Barta bounds for the odd (0,1) level of charges 4 and −1 in a plane at R = 6

An electron in ℝ² has H = −½Δ − 4/r_A + 1/r_B in atomic units, with A and B fixed 6 apart. With ξ = (r_A+r_B)/6 and η = (r_B−r_A)/6, the odd (0,1) state is y f(ξ)g(η), y being the coordinate across the axis, where f has no node and g has one node. We enclose its energy E without any integral.

Bounds are rounded outwards (lower ones down, upper ones up). Gaps come from the printed bounds.

For E = −(1/18)p², 2r_Ar_B(H−E) acts on fg as the sum of
X = −(ξ²−1)∂² − 3ξ∂ + p²(ξ²−1) − 18ξ and Y = −(1−η²)∂² + 3η∂ + p²(1−η²) − 30η.
X's lowest eigenvalue α and Y's second β grow with p and cancel at this level, so α + β ≥ 0 at some p proves E ≥ −(1/18)p². Barta's inequality, applied between the nodes, keeps them within the ranges of Xf/f and Yg/g for trial functions with the right numbers of nodes. These ratios have poles unless Xf and Yg vanish at the nodes.

From below, take p = 4.45, t = (ξ−1)/(ξ+1) in [0,1), and f = (ξ+1)^(0.523) e^(−4.45ξ)h(t). Then Xf/f has the term (8.9×2.023 − 18)ξ ≥ 0.0047, and the rest is −5.4392 − 0.5350t − [t(1−t)²h″ + (1.5 − 18.754t − 0.546t²)h′]/h. Put h = exp(∫v dt) with v = 0.028. That makes the rest
−5.4812 − 0.0107t + 0.0169t² − 0.0008t³,
whose turning and end values are −5.4812 at t = 0, −5.4829 at 0.32 and −5.4758 at 1. Adding the ξ term's 0.0047, α ≥ −5.479.
Put g = (η−0.858)exp(∫v dη) with v = ℓ + (η−0.858)(−0.307 + 0.124η), where ℓ ≈ 4.8780 has the least degree that makes Yg vanish at 0.858. Then Yg/g = 19.8025 − 30η − 19.8025η² − (1−η²)(26.0210 − 4.0029η + 1.4460η² − 0.1025η³ + 0.0154η⁴) + 3η(5.1414 − 0.4134η + 0.124η²) − (−11.9847 − 9.5081η + 0.614η² − 0.248η³), the last bracket coming from differentiating the factor (η−0.858). That is
5.7662 − 1.0648η + 2.9183η² − 3.2803η³ + 1.4306η⁴ − 0.1025η⁵ + 0.0154η⁶,
whose turning and end values are 14.5782 at η = −1, 5.6313 at 0.34 and 5.6829 at 1. So β ≥ 5.631, α + β ≥ 0.152, and E ≥ −(1/18)(4.45)² ≥ −1.101. Here and below, coefficients are shown rounded, but each step and value uses the exact ones.

From above, take p = 4.39, and f = (ξ+1)^(0.55) e^(−4.39ξ)h(t). Then Xf/f has the term (8.78×2.05 − 18)ξ ≤ −0.001, and the rest is −5.654 − 0.5775t − [t(1−t)²h″ + (1.5 − 18.46t − 0.6t²)h′]/h. Put h = exp(∫v dt) with v = 0.03. That makes the rest
−5.699 − 0.0246t + 0.0198t² − 0.0009t³,
whose turning and end values are −5.6990 at t = 0, −5.7069 at 0.65 and −5.7047 at 1. Adding the ξ term's −0.001, α ≤ −5.700.
Put g = (η−0.857)exp(∫v dη) with v = ℓ + (η−0.857)(−0.983 + 1.073η), where ℓ ≈ 4.8409 has the least degree that makes Yg vanish at 0.857. Then Yg/g = 19.2721 − 30η − 19.2721η² − (1−η²)(30.3974 − 19.4797η + 15.8161η² − 4.0829η³ + 1.1513η⁴) + 3η(5.6833 − 1.9026η + 1.073η²) − (−13.2633 − 7.5358η + 1.966η² − 2.146η³)
= 2.1379 + 14.0654η − 12.3645η² − 10.0318η³ + 14.6648η⁴ − 4.0829η⁵ + 1.1513η⁶,
whose turning and end values are 5.6389 at η = −1, −6.3385 at −0.62, 5.6380 at 0.53, 5.2753 at 0.86 and 5.5403 at 1. So β ≤ 5.639, α + β ≤ −0.061, and E ≤ −(1/18)(4.39)² ≤ −1.070.

At p = 4.45, α's floor −5.479 becomes −5.97 without the coefficient 0.028. At p = 4.45, β's floor 5.631 becomes −4.01 with the node 0.858 at 0.808, −28.20 with the node 0.858 at 0.908, 5.31 without the coefficient −0.307 and 5.48 without the coefficient 0.124. Without (ξ+1)^(0.523), Xf/f would fall like −4.65ξ and give no bound.

Tuning p, the nodes and the polynomials in the two exponents, of the listed degrees in t and η, gives these bounds on E. It starts from a fit to the finite-difference results below. The slack is how far the floors lie under α and β at the true p.
degrees | lower | upper | gap/(−E) | slack under α, β | time
0, 1 | −1.14 | −0.34 | 73% | 0.5, 0.3 | 60 ms
0, 2 | −1.12 | −0.97 | 14% | 0.5, 0.03 | 80 ms
1, 3 | −1.090 | −1.075 | 1.4% | 6×10⁻⁵, 0.007 | 0.1 s
1, 4 | −1.0897 | −1.0868 | 0.27% | 6×10⁻⁵, 0.002 | 0.1 s
2, 5 | −1.08960 | −1.08906 | 0.050% | 1×10⁻⁶, 0.0007 | 0.2 s
3, 7 | −1.089568 | −1.089530 | 0.0035% | <10⁻⁶, 4×10⁻⁵ | 0.2 s
4, 9 | −1.0895641 | −1.0895568 | 0.00067% | <10⁻⁶, 1×10⁻⁵ | 0.4 s

Finite differences, uncertified, give E ≈ −1.08956 and α = −β ≈ −5.557, with g vanishing at η ≈ 0.858.